The Neumann gap of a polyomino of 15 squares

· A · · · · ·
· B · · C · ·
D E · F G H I
· J K L · M ·
· N · O · · ·

With ∂ψ/∂n = 0 on the boundary of these 15 unit squares, the continuum −∇² has λ₁ = 0. Bound λ₂. How good are the upper bounds from its area and moments?

Bounds are rounded outwards (lower ones down, upper ones up). Widths and ratios come from the printed bounds.

Let m be the mean of ψ on a square. Over adjacent pairs, Σ(m − m′)² ≤ ∫|∇ψ|², and the variance within the squares is at most ∫|∇ψ|²/π². Adding the variances between and within them gives 1/λ₂ ≤ 1/a + 1/π², where a is the gap of the squares' graph Laplacian.

The graph is a tree. Join every pair of squares by its path. By Cauchy–Schwarz, 15/a is at most the largest total length of the paths through one link.

link | smaller side | sizes | each side's summed distances to it | total length
KL | ABDEJKN | 7, 8 | 15, 18 | 7×8 + 8×15 + 7×18 = 302
FL | CFGHIM | 6, 9 | 11, 23 | 6×9 + 9×11 + 6×23 = 291
JK | ABDEJN | 6, 9 | 9, 26 | 6×9 + 9×9 + 6×26 = 291
FG | CGHIM | 5, 10 | 6, 32 | 5×10 + 10×6 + 5×32 = 270
EJ | ABDE | 4, 11 | 4, 36 | 4×11 + 11×4 + 4×36 = 232
GH | HIM | 3, 12 | 2, 43 | 3×12 + 12×2 + 3×43 = 189
BE | AB | 2, 13 | 1, 48 | 2×13 + 13×1 + 2×48 = 135
AB | A | 1, 14 | 0, 61 | 14 + 61 = 75
HI | I | 1, 14 | 0, 56 | 14 + 56 = 70
HM | M | 1, 14 | 0, 56 | 14 + 56 = 70
DE | D | 1, 14 | 0, 50 | 14 + 50 = 64
CG | C | 1, 14 | 0, 47 | 14 + 47 = 61
JN | N | 1, 14 | 0, 43 | 14 + 43 = 57
LO | O | 1, 14 | 0, 39 | 14 + 39 = 53

So a ≥ 15/302 and λ₂ ≥ 0.0494. The Laplacian has the diagonal (1, 2, 1, 1, 3, 2, 3, 3, 1, 3, 2, 3, 1, 1, 1). With 0.0676 taken off it, the pivots are 0.932, 0.860, 0.932, 0.932, 0.697, 1.93, 1.34, 2.19, 0.475, 1.50, 1.26, 1.29, −0.057, 0.046, 0.021. Only M's is negative, so a > 0.0676 and λ₂ ≥ 0.0671. From above, try a bilinear ψ with these corner values:

  ·  24  24   ·   ·   ·   ·   ·
  ·  23  23   · −16 −15   ·   ·
 18  19  19  −9 −13 −17 −22 −23
 19  16  11  −2  −9 −19 −22 −23
  ·  12   9   0  −2 −22 −21   ·
  ·  11  11  −1  −1   ·   ·   ·

Summed from A to O, ∫|∇ψ|² = (6 + 96 + 40 + 28 + 244 + 372 + 336 + 106 + 6 + 154 + 742 + 268 + 28 + 24 + 10)/6 = 410, ∫ψ² = (19884 + 15924 + 8386 + 11674 + 9622 + 2634 + 7728 + 14452 + 18228 + 5260 + 1096 + 508 + 15886 + 4170 + 40)/36 = 11291/3 and ∫ψ = 1/4. Without its mean, ψ gives λ₂ ≤ 0.109. On triangles of diameter h, Crouzeix–Raviart elements with Liu's correction, and conforming linear ones, give these lower and upper bounds:

h | edges | lower | upper | width/upper | time
1 | 106 | 0.079 | 0.112 | 29% | 8 ms
1/2 | 392 | 0.087 | 0.101 | 14% | 20 ms
1/4 | 1504 | 0.0906 | 0.0960 | 5.6% | 40 ms
1/8 | 5888 | 0.0921 | 0.0943 | 2.3% | 0.2 s (also bounding λ₃ to λ₆)

From the picture's lower left corner, the centroid is (19/6, 67/30), the variances of x and y are 583/180 and 1091/900, and their covariance is −4/45. So x, less its mean, gives λ₂ ≤ 0.309, which is 3.3 times the table's 0.0943. The disc of equal area (Szegő–Weinberger) gives 1.8412²π/15 ≤ 0.711, or 7.5 times.